A donor in an oblate valley and a magnetic field

The masses along x, y and z are 1, 1 and 0.5. In effective atomic units H = ½(p_x + A_x)² + ½(p_y + A_y)² + p_z² − 1/r, with A = 0.025(−y, x, 0) for a field B = 0.05. Enclose E, the second level with L_z = m = −1 and odd parity under z → −z, in the 3D continuum.

Bounds are rounded outwards (lower ones down, upper ones up). Gaps and percentages come from the printed numbers.

Without the attraction the spectrum starts at E₀ = 0.025, the lowest Landau level.

Lowering every inverse mass to 1 and dropping the harmonic term leaves a Coulomb level with n = 4, so E ≥ −1/(2·1·4²) − 0.025 ≥ −0.05625.

To prove E ≥ ε, show that H − ε has at most one negative eigenvalue. For a share t of the kinetic energy, write H − ε = [t(p² + λ²)/2 − 1/r] + W. The bracket is diagonal in the Sturmians, which are Coulomb functions with the common exponent λ and ⟨1/r⟩ = 1. Its entries are tλn − 1, with n = radial nodes + ℓ + 1, so only the first few are negative. W is a sum of squares ‖Xψ‖². Projecting each Xψ on a few Sturmians can only lower it, and leaves a finite matrix (Bazley–Fox).

Take t = 1, λ = 0.15 and ε = −0.03626, so that W = 0.0003125(x² + y²) + 0.5p_z² + 0.00001. Drop the last term, which is positive. Let c₁ to c₈ be ψ's coefficients on (nℓ) = 3d, 4d, 5d, 5g, 6d, 6g, 7d, 7g. The bracket is nonnegative on all others, and on these it gives
  −0.55c₁² − 0.4c₂² − 0.25c₃² − 0.25c₄² − 0.1c₅² − 0.1c₆² + 0.05c₇² + 0.05c₈².
Projected on n ≤ 5, the term in x² + y² adds
  2.222(c₁ − (√6/2)c₂ + (√21/7)c₃ − (5√14/28)c₄ − (√14/28)c₅ + (√35/28)c₆)²
  + 3.333(c₂ − (3√14/7)c₃ + (5√21/63)c₄ + (3√21/14)c₅ − 0.7476c₆ − (√21/21)c₇ + 0.2697c₈)²
  + 1.444(c₃ − (31√6/52)c₅ + (3√6/13)c₇)²
  + 1.672(c₄ − (7√10/26)c₆ + (2√55/65)c₈)²
  + 0.3365(c₅ − (2/3)c₇)²
  + 1.077(c₆ − (√22/11)c₈)².
The term in p_z² adds
  0.09500(c₁ + (17√6/114)c₂ − 0.1149c₃ − 0.7033c₄ − (2√14/133)c₅ − (5√35/133)c₆)²
  + 0.1007(c₂ + (9√14/119)c₃ + (2√21/357)c₄ − (4√21/119)c₅ − 0.6089c₆)²
  + 0.06807(c₃ + (√6/27)c₄ + (√6/4)c₅ + (2√15/27)c₆)²
  + 0.04167(c₄ + (√10/10)c₆)²
  + 0.03750(c₅)²
  + 0.03750(c₆)².
The sum has the diagonal 1.77, 6.38, 10.8, 2.94, 6.64, 4.24, 0.820, 0.575. Eliminating c₈ down to c₁ gives the pivots 0.575, 0.753, 0.552, 0.800, 0.848, 0.672, −0.072, 2.19. With only one negative pivot, E ≥ −0.03626.

Now every square is projected on n ≤ N + 1 and ℓ ≤ max ℓ + 1. The upper bound is Rayleigh–Ritz's on n ≤ N, with its own λ, and both are checked in interval arithmetic.
N | max ℓ | functions | λ | t | lower | upper | gap/binding | seconds, given λ
4 | 3 | 2 | 0.35 | 0.41 | −0.021 | 0.030 | 1.6 | 0.03
5 | 4 | 4 | 0.3 | 0.42 | −0.0150 | 0.014 | 0.91 | 0.02
7 | 6 | 9 | 0.3 | 0.36 | −0.0099 | 0.0001 | 0.32 | 0.02
9 | 8 | 16 | 0.3 | 0.34 | −0.0080 | −0.0035 | 0.14 | 0.03
12 | 11 | 30 | 0.4 | 0.24 | −0.00705 | −0.00574 | 0.041 | 0.03
16 | 15 | 56 | 0.4 | 0.24 | −0.006763 | −0.00658 | 0.0058 | 0.03
22 | 19 | 108 | 0.5 | 0.18 | −0.0067286 | −0.006705 | 7.4e-4 | 0.05
30 | 23 | 198 | 0.6 | 0.13 | −0.00672518 | −0.0067223 | 9.1e-5 | 0.07
42 | 29 | 378 | 0.8 | 0.085 | −0.006724821 | −0.00672469 | 4.1e-6 | 0.2
57 | 37 | 684 | 1 | 0.057 | −0.0067248079 | −0.0067248056 | 7.2e-8 | 0.8
The binding energy obeys 0.0317248056 ≤ E₀ − E ≤ 0.0317248079, and relative gaps use its lower end. The earlier lower bounds fall short of the best upper one by 156% (heaviest mass) and 93% (the worked projection).

At N = 30 and ε = −0.00672518, W = 0.435|p_x − ip_y − 0.025i(x − iy)|² + 0.000040625(x² + y²) + 0.935p_z² + 0.00182518. Without the term in |p_x − ip_y − 0.025i(x − iy)|², the bound is −0.041; without x² + y², the bound is −0.0099; without p_z², the bound is −0.079.

Keeping only the lowest angular momenta, at N = 30 and the same λ, with t searched afresh:
max ℓ | its weight in ψ at N = 57 (uncertified) | lower | upper
2 | 0.3367 | −0.031 | 0.021
4 | 0.3375 | −0.019 | 0.006
6 | 0.2011 | −0.0100 | −0.0011
8 | 0.0823 | −0.00732 | −0.0043
10 | 0.0287 | −0.00698 | −0.00577

The best Ritz function's moments (uncertified) are ⟨1/r⟩ ≈ 0.0554, ⟨x² + y²⟩ ≈ 73.6, ⟨z²⟩ ≈ 550, ⟨p_x² + p_y²⟩ ≈ 0.0617 and ⟨p_z²⟩ ≈ 0.0199.

Other levels, bounded the same way:
sector | level | lower | upper | level − E ≥ | ≤
m = 0, even in z | 1 | −0.390049 | −0.390038 | −0.383325 | −0.383313
m = 0, odd in z | 1 | −0.075016 | −0.075014 | −0.068292 | −0.068289
m = −1, even in z | 1 | −0.124026 | −0.124021 | −0.117302 | −0.117296
m = −1, odd in z | 1 | −0.043928 | −0.043923 | −0.037204 | −0.037198

Varying B:
B | E₀ | binding at least | at most
0.015 | 0.0075 | 0.028958 | 0.028959
0.035 | 0.0175 | 0.030485 | 0.030489
0.05 | 0.025 | 0.031724 | 0.031725
0.07 | 0.035 | 0.033203 | 0.033206